Searching for the best lower bound from a fixed number of operators: 7 electrons in 5 orbitals of Cu(SH)₂ with its Cu–S4 bond stretched to 5.05 Å

Cu(SH)₂, bent to 120°, with its Cu–S4 bond stretched from 2.15 to 5.05 Å. Bond lengths in Å: S4–H5 1.34. We keep 7 electrons in 5 localized ROHF/def2-SVP orbitals of the doublet, and freeze the other 56. Filled in the mean field: 1 = s(S4), 2 = σ(S4–H5), 3 = p(S4). Half filled: 4 = p′(S4). Empty: 5 = σ*(S4–H5).

Let a_p and b_p remove an up and a down electron from orbital p, and E_pq = a_p†a_q + b_p†b_q. Then H = Σ h_pq E_pq + ½ Σ (pq|rs) (E_pq E_rs − δ_qr E_ps) is defined by these rounded integrals, with h_pq = h_qp and (pq|rs) = (qp|rs) = (rs|pq). Any others are set to zero. That can drop small repulsion integrals. With that and the rounding, this H is only a model of the active space. Energies are in millihartree.
h11 = −3292, h22 = −3231, h33 = −2887, h44 = −2901, h55 = −2450, h12 = −257, h14 = −2, h15 = −105, h24 = −1, h25 = −286, h34 = −1, h45 = 1
(11|11) = 556, (11|22) = 363, (11|33) = 464, (11|44) = 467, (11|55) = 383, (22|22) = 636, (22|33) = 399, (22|44) = 401, (22|55) = 547, (33|33) = 474, (33|44) = 423, (33|55) = 384, (44|44) = 479, (44|55) = 385, (55|55) = 529
(12|12) = 18, (13|13) = 92, (14|14) = 92, (15|15) = 48, (23|23) = 27, (24|24) = 27, (25|25) = 130, (34|34) = 27, (35|35) = 21, (45|45) = 21
(11|12) = −6, (11|15) = −37, (11|25) = 88, (22|12) = 37, (22|15) = 71, (22|25) = −43, (33|12) = 22, (33|15) = 15, (33|25) = 69, (44|12) = 22, (44|15) = 15, (44|25) = 71, (55|12) = 16, (55|15) = 45, (55|25) = −56
(12|15) = 25, (12|25) = 16, (13|23) = 25, (13|35) = 19, (14|24) = 25, (14|45) = 19, (15|25) = −14, (23|35) = 20, (24|45) = 20

E₀ is the lowest energy of this finite-basis H for 7 electrons with total spin 1/2. ⟨H⟩ is linear in the moments γ_pq = ⟨E_pq⟩ and Γ(pq|rs) = ⟨E_pq E_rs⟩ − δ_qr γ_ps, the spin-free one- and two-electron reduced density matrices (RDMs). As H is real, we can take the state to be real, with γ_pq = γ_qp and Γ(pq|rs) = Γ(rs|pq) = Γ(qp|sr). Minimizing ⟨H⟩ over all values of the moments that meet a chosen set of necessary conditions is a semidefinite program, and gives a lower bound (the variational 2-RDM method, or bootstrap).

Our operators are the excitations E_pq, the triplet excitations M_pq = √6 b_p†a_q, the singlet pairs S_pq = b_q a_p + b_p a_q, the triplet pairs T_pq = √6 a_q a_p, the hole pairs S† and T†, and c_p = √2 a_p and c†. The square roots only clear fractions. Averaging a state over all directions of its spin leaves γ and Γ unchanged, so we always do so, for trial states too. Then γ and Γ determine the averages of our operators' products. Normal ordering gives
⟨E_pq†E_rs⟩ = δ_pr γ_qs + Γ(qp|rs)
⟨M_pq†M_rs⟩ = 3δ_pr γ_qs − Γ(qp|rs) − 2Γ(qs|rp)
⟨S_pq†S_rs⟩ = Γ(pr|qs) + Γ(ps|qr)
⟨T_pq†T_rs⟩ = Γ(pr|qs) − Γ(ps|qr)
For holes, add 2δ_pq w_rs + 2δ_rs w_pq − δ_ps w_rq − δ_rq w_ps to each Γ(pq|rs), where w = δ − γ.

The N-representability conditions that we impose are:
- Sum rules, two for the number of electrons and one for the total spin: Σ γ_pp = 7, Σ_r Γ(pq|rr) = 6γ_pq and Σ Γ(pq|qp) = −12.
- Box bounds: 0 ≤ γ_pp ≤ 2, 0 ≤ Γ(pp|qq) ≤ 4, and any other γ is within ±1 and Γ within ±2.
- ⟨A†A⟩ ≥ 0 for each single operator A above.
- The square O†O has ⟨O†O⟩ ≥ 0 for every real combination O of the operators in a chosen basis, so that their moment matrix ⟨A†B⟩ is positive semidefinite. It has a block for each type of operator, and the constant 1 counts as type E. Complete blocks give the P (S, T), Q (S†, T†) and G (E, M) conditions.

This H is small enough to diagonalize, so we do that first. To make a trial state, we take the main kets of the exact lowest state, and optimize and round their amplitudes. This trial state, which we don't normalize, gives an upper bound. In its kets, pq creates the singlet pair a_p†b_q† + a_q†b_p†, pp creates a_p†b_p†, and a lone p creates a_p†.
ψ = 200|11 22 33 4⟩ − 108|11 22 44 3⟩ − 20|11 33 55 4⟩ + 11|11 44 55 3⟩ + 6|11 33 45 2⟩ − 6|22 33 55 4⟩ − 5|12 33 55 4⟩ − 3|11 22 55 4⟩ − 3|11 35 44 2⟩ + 3|12 44 55 3⟩ − 3|14 22 33 5⟩ + 3|22 44 55 3⟩ + 2|11 25 33 4⟩ + 2|13 22 44 5⟩
Its energy is U ≈ −13006.027, and its correlation energy, counted from its first ket, is 17.0. The orbitals hold 2.00, 1.98, 1.77, 1.23 and 0.03 electrons, each rounded separately. By the gap we mean U minus the lower bound, and by a gain or loss a rise or fall of the lower bound. We also solve with complete blocks beforehand, and use that bound and E₀ to judge our progress and decide when to stop.

We start with the operators that come nearest to annihilating ψ, those whose ⟨A†A⟩ in ψ is under 0.2 times its average over all states with this number and spin:
Block E: E12, E13, E14, E15, E21, E23, E24, E25, E35, E45, E55
Block M: M11, M12, M13, M14, M15, M21, M22, M23, M24, M25, M35, M45, M55
Block S: S15, S25, S35, S45, S55
Block S†: all but S35†, S45† and S55†
Block T: T15, T25, T35, T45
Block T†: all but T35† and T45†
Block c: c5
Block c†: c1†, c2†
The bound is then −13931.

We may add 12 operators, and want the smallest gap. We first choose them greedily. At each step we look for single operators or small groups that would rule out the current minimizer, and shortlist them, mainly by cheap estimates that use ψ. We try each candidate by solving again, and keep the one that raises the bound most per operator. Those that we show or work through are picked afterwards: the winner, and a sample that favours large gains and violations. Choices are made before rounding, and ties or very near ties are broken arbitrarily. Gains, losses and computed bounds follow from the rounded gaps, so a very small gain or loss shows as zero. Moments, matrix entries, weights and other diagnostics are each rounded from unrounded values, so they can disagree in the last digits, or show as zero when small. Numbers are computed in floating point unless they are called proved. Proved bounds are rounded outwards, and the windows between them come from the printed numbers, as do percentages. By the minimizer we mean the optimal moments, taken near their analytic centre if they aren't unique.

In tables, O combines the new operators, and perhaps some already in the basis, so that its square has a negative average at the minimizer.

Steps 1 and 2, showing only what we keep:
step | gap | add | O | ⟨O†O⟩ | in ψ | gain
1 | 925 | S55† | S11† − S12† + S55† | −12 | 3.5 | 587
2 | 338 | E54 | E14 + 0.8 E54 | −2.5 | 0.74 | 149

Step 3. The gap is 189.2. We try 44 candidates.
As a check, we then solve for each operator not yet in block E, with these gains: the constant → 6.7; E11 → 6.7; E22 → 6.8; E31 → 74.9; E32 → 75.4; E33 → 13.1; E34 → 0.0; E41 → 2.9; E42 → 7.7; E43 → 5.9; E44 → 13.2; E51 → 0.5; E52 → 3.3; E53 → 147.0.
And for each not yet in block M: M31 → 0.0; M32 → 3.4; M33 → 71.3; M34 → 0.0; M41 → 5.9; M42 → 14.2; M43 → 5.9; M44 → 15.9; M51 → 0.6; M52 → 3.1; M53 → 2.7; M54 → 6.6.
And for each not yet in block S: S11 → 0.6; S12 → 0.8; S13 → 0.5; S14 → 0.0; S22 → 2.6; S23 → 0.0; S24 → 8.0; S33 → 0.7; S34 → 0.0; S44 → 0.0.
And for each not yet in block S†: S35† → 2.5; S45† → 14.8.
And for each not yet in block T: T12 → 0.0; T13 → 0.0; T14 → 0.0; T23 → 13.3; T24 → 3.7; T34 → 0.0.
The best of these is also the best of our candidates. We keep E53, which moves an electron from p(S4) to σ*(S4–H5).

The dual solution is a certificate: it writes ⟨H⟩ as the bound plus nonnegative terms, such as weighted squares. A term's slack is its value in ψ, so the slacks add up to the gap and show where the bound, or ψ, falls short. In a tight certificate, an operator's square can therefore have a large weight only if the operator nearly annihilates ψ. A certificate's split into squares isn't unique, so squares that we quote in different places can come from different splits.

Step 4. The gap is 42.2. We try 48 candidates, and show 8.
Terms with most slack, taking at most one from each block: the square of E23 + 0.95 E13 + 0.55 E24 + 0.52 E14 + … with weight 80 has 9; the square of S22† − 0.64 S15† − 0.46 S25† + 0.34 S11† + … with weight 116 has 8; 4.0(2 + Γ(25|44)) has 8.
(a) The minimizer has Γ(25|44) = −2 (−0.02 in ψ; coefficient 142 in ⟨H⟩). For A = M45 and B = M42,
⟨A†A⟩ = 3γ55 − 2Γ(44|55) − Γ(45|54) = 0.00
⟨A†B⟩ = 3γ25 − Γ(24|45) − 2Γ(25|44) = 4.05, ⟨B†B⟩ = 3γ22 − 2Γ(22|44) − Γ(24|42) = 2.28
So O = A − 0.8B has ⟨O†O⟩ = −5.0, against 1.5 in ψ.
Adding M42 gains 13.4.
(b) The minimizer has Γ(24|44) = 1 (0.00 in ψ; coefficient 0 in ⟨H⟩) and Γ(14|44) = 1 (0.00 in ψ; coefficient 0 in ⟨H⟩). For A = M44, B = M14 and C = M24,
⟨A†A⟩ = 3γ44 − 3Γ(44|44) = 2.27
⟨A†B⟩ = −3Γ(14|44) = −3.00, ⟨B†B⟩ = 3γ44 − 2Γ(11|44) − Γ(14|41) = 0.07
⟨A†C⟩ = −3Γ(24|44) = −3.00, ⟨B†C⟩ = −2Γ(12|44) − Γ(14|42) = −0.01, ⟨C†C⟩ = 3γ44 − 2Γ(22|44) − Γ(24|42) = 0.19
So O = A + 0.9B + 0.9C has ⟨O†O⟩ = −8.3, against 2.3 in ψ.
Adding M44 gains 14.8.
(c) The minimizer has Γ(25|44) = −2 (−0.02 in ψ; coefficient 142 in ⟨H⟩), Γ(22|44) = 2.36, Γ(24|42) = −1.18, Γ(24|45) = −0.23, Γ(44|55) = 0.07 and Γ(45|54) = −0.03. For O = S45 + 0.8 S24,
⟨O†O⟩ = [Γ(44|55) + Γ(45|54)] + 0.64[Γ(22|44) + Γ(24|42)] + 1.6[Γ(24|45) + Γ(25|44)] = 0.04 + 0.76 − 3.57 = −2.77, against 0.72 in ψ.
Adding S24 gains 8.1.
Gains from other candidates: M32 → 7.0; S14, S24 and S44 → 9.2; S22 → 4.7; S45† → 14.5; T35† → 9.0.
We keep M44, which flips the spin in p′(S4).

Steps 5 to 11, showing only what we keep:
step | gap | add | O | ⟨O†O⟩ | in ψ | gain
5 | 27.43 | M33 | M25 − M33 | −2.0 | 0.70 | 10.53
6 | 16.90 | M52 | M25 − 0.1 M44 − 0.1 M52 | −0.10 | 0.016 | 8.30
7 | 8.60 | M51 | M15 − M25 + 0.2 M52 − 0.1 M51 | −0.048 | 0.045 | 1.93
8 | 6.67 | S45† | S24† + 0.2 S45† | −0.055 | 0.026 | 1.40
9 | 5.27 | S35† | S35† + S45† | −1.0 | 0.16 | 1.89
10 | 3.38 | E52 | E25 − 0.9 E15 + 0.1 E52 | −0.0076 | 0.0073 | 0.28
11 | 3.10 | E51 | E15 − 0.9 E25 − 0.1 E52 + 0.06 E51 | −0.0064 | 0.0015 | 0.44

With 11 operators added, the bound is −13008.688 and the gap is 2.661. We stop here, because the gap is already small enough. From now on we allow only 11 operators, instead of 12.

Later choices can make earlier ones redundant, so we next try swaps. We take out each of the added operators in turn, try up to 20 likely others in its place, and list the best of them. For up to seven rounds we make the best swap, unless it gains very little. After the first round, a table may show only the best swap and a random sample of the others.

Swap 1. The gap is 2.661.
Terms with most slack: the square of S44† + 0.78 S33† + 0.58 S11† − 0.36 S25† + … with weight 55 has 0.8; the square of E12 − 0.99 E45 − 0.78 E14 + 0.41 E35 + … with weight 14 has 0.39; the square of M25 + 0.27 M55 + 0.16 M15 − 0.09 M52 + … with weight 165 has 0.23.
take out | gap without it | put in | gap then
E51 | 3.10 | E44 | 2.746
E52 | 3.31 | E32 | 3.14
E53 | 2.767 | E44 | 2.418
E54 | 2.869 | E44 | 2.437
M33 | 6.13 | E32 | 3.94
M44 | 5.55 | E42 | 4.36
M51 | 3.50 | E44 | 3.20
M52 | 6.71 | S22 | 5.98
S35† | 4.61 | M43 | 3.27
S45† | 5.26 | M34 | 3.85
S55† | 12.76 | M53 | 10.91
Without E53, the minimizer has Γ(25|44) = −0.14 (−0.02 in ψ; coefficient 142 in ⟨H⟩) and Γ(44|45) = −0.07 (0.00 in ψ; coefficient 0 in ⟨H⟩). For A = E25, B = E45, C = E44 and D = E52,
⟨A†A⟩ = γ55 + Γ(25|52) = 0.022
⟨A†B⟩ = Γ(25|54) = 0.000, ⟨B†B⟩ = γ55 + Γ(45|54) = 0.006
⟨A†C⟩ = Γ(25|44) = −0.140, ⟨B†C⟩ = γ45 + Γ(44|45) = −0.14, ⟨C†C⟩ = γ44 + Γ(44|44) = 2.15
⟨A†D⟩ = Γ(25|25) = −0.197, ⟨B†D⟩ = Γ(25|45) = 0.00, ⟨C†D⟩ = Γ(25|44) = −0.14, ⟨D†D⟩ = γ22 + Γ(25|52) = 1.97
So O = A + 0.8B + 0.1C + 0.1D has ⟨O†O⟩ = −0.026, against 0.022 in ψ.
We swap E53 for E44.

Swap 2. The gap is 2.418.
take out | gap without it | put in | gap then
E54 | 2.456 | T35† | 2.336
M33 | 5.53 | E32 | 4.14
M44 | 5.67 | E42 | 4.43
M51 | 3.23 | T35† | 3.13
M52 | 6.58 | S22 | 5.92
S35† | 4.24 | M34 | 3.19
Without E54, the minimizer has γ44 = 1.31 (1.23 in ψ). For A = T34† and B = T35†,
⟨A†A⟩ = 6 − 3γ33 − 3γ44 + Γ(33|44) − Γ(34|43) = 0
⟨A†B⟩ = −3γ45 + Γ(33|45) − Γ(34|53) = 0.13, ⟨B†B⟩ = 6 − 3γ33 − 3γ55 + Γ(33|55) − Γ(35|53) = 0.93
So O = A − 0.1B has ⟨O†O⟩ = −0.017, against 0.0072 in ψ.
We swap E54 for T35†.

Swap 3. The gap is 2.336.
take out | gap without it | put in | gap then
E44 | 2.632 | T45† | 2.474
E51 | 2.674 | T45† | 2.532
E52 | 3.21 | E22 | 2.953
M33 | 4.94 | E32 | 3.96
M44 | 6.15 | E42 | 4.72
M51 | 3.16 | T45† | 2.985
M52 | 6.88 | E42 | 6.12
S35† | 4.27 | T45† | 2.884
S45† | 5.12 | M34 | 3.16
S55† | 87.1 | M54 | 48.2
T35† | 2.456 | M54 | 2.397
These swaps would gain very little, if anything, so we stop.

A greedy search favours the blocks that it has already opened. So for each block that lacks more than 5 operators at the start, we also try filling it first, and using the others only once it stops gaining. In both stages we undo any last steps that gain little per operator. These are the operators picked, with the gap after each:
Block E first: E52 → 529; E54 → 345; E53 → 156.1; E51 → 61.5; E11 → 47.5; E44 → 39.9; E22 → 35.5; E32 and E42 → 28.22; E31 → 25.70; E41 → 22.76.
Block M first: M52 → 511; M44 → 413; M33 → 194.2; M51 → 100.6; M54 → 51.4; M53 → 11.88; M43 → 10.48; M42 → 10.17; M34 → 10.00; S55† → 4.40; S45† → 4.17.
Block S first: S22 → 631; S11 → 490; S12 → 433; S44 → 391; S33 → 350; S24 → 332; S23 → 206.3; S14 → 195.6; S13 → 72.6; S55† → 43.2; S45† → 30.6.
Block T first: T12 → 818; T23, T24 and T34 → 779; T14 → 777; T13 → 732; S55† → 165.4; T45† → 99.3; T35† → 40.0; M52 → 30.2; M44 → 22.80.
We also try a beam search, with a tighter shortlist. It extends each basis by only its most promising candidates, and keeps the best four such bases of each size, counting those with equal gaps as one. It picks these, with the gap after each: S55† → 338; M44 → 243.5; M33 → 25.41; T35† → 15.50; M52 → 7.70; M51 → 5.78; T45† → 4.30; E52 → 4.11; S35† and S45† → 2.832; E51 → 2.474.

We can also work downwards, by completing blocks and then repeatedly dropping the new operators that the certificate needs least, until few enough are left:
blocks completed | new operators | gap with them all | left after pruning | gap
all | 55 | 1.413 | M33, M44, M51, M52, S12, S22, S33, S44, S35†, S45†, S55† | 2.690
We also try completing block E or block M, but even that doesn't beat the greedy choice, so we don't prune them.

The best choice that we kept is E44, E51, E52, M33, M44, M51, M52, S35†, S45†, S55† and T35†, with a gap of 2.336 against the greedy 2.661. It has 9 operators in common with the greedy choice.

Completing every block, which gives all of P, Q and G, would leave a gap of 1.413. Adding the T1 and T2 conditions as well, ⟨O†O + OO†⟩ ≥ 0 for every cubic O, would leave 0.195.

The sum-of-squares certificate for the conditions that we chose, rounded to rational numbers and verified in exact arithmetic, proves E₀ ≥ −13008.364. These are some of its main squares:
weight | operator | slack
219 | S25† + 0.7 S15† + 0.24 S12† − 0.13 S22† + … | 0.02
206 | S14† + 0.31 S24† + 0.05 S45† + … | 0.08
185 | M25 + 0.22 M15 + 0.2 M55 − 0.12 M12 + … | 0.26
94 | S11† + 0.45 S12† + 0.32 S22† − 0.26 S15† + … | 0.20
89 | M15 − 0.3 M55 + 0.16 M22 − 0.07 M21 + … | 0.08
72 | E25 − 0.94 E15 + 0.22 E12 + 0.12 E52 + … | 0.02
Since S25† puts an electron into the nearly full σ(S4–H5), it nearly annihilates ψ, and its square averages to only 0.0002 there.
To see why S14† and S45† go together, note that S14†|14 22 33 5⟩ = 2 S45†|11 22 33 4⟩. These kets have amplitudes −3 and 200 in ψ, so they cancel in S14† + 0.03 S45†. Its square averages to 0.0012 in ψ, against 0.0019 for S14† alone.
Since M25 puts an electron into the nearly full σ(S4–H5), it nearly annihilates ψ, and its square averages to only 0.066 there.

With the trial state, we have proved −13008.364 ≤ E₀ ≤ −13006.027, a window of 2.337, or 14% of ψ's correlation energy. Our earlier diagonalization gave E₀ ≈ −13006.178, so the lower bound is off by 2.186 and the upper by 0.151.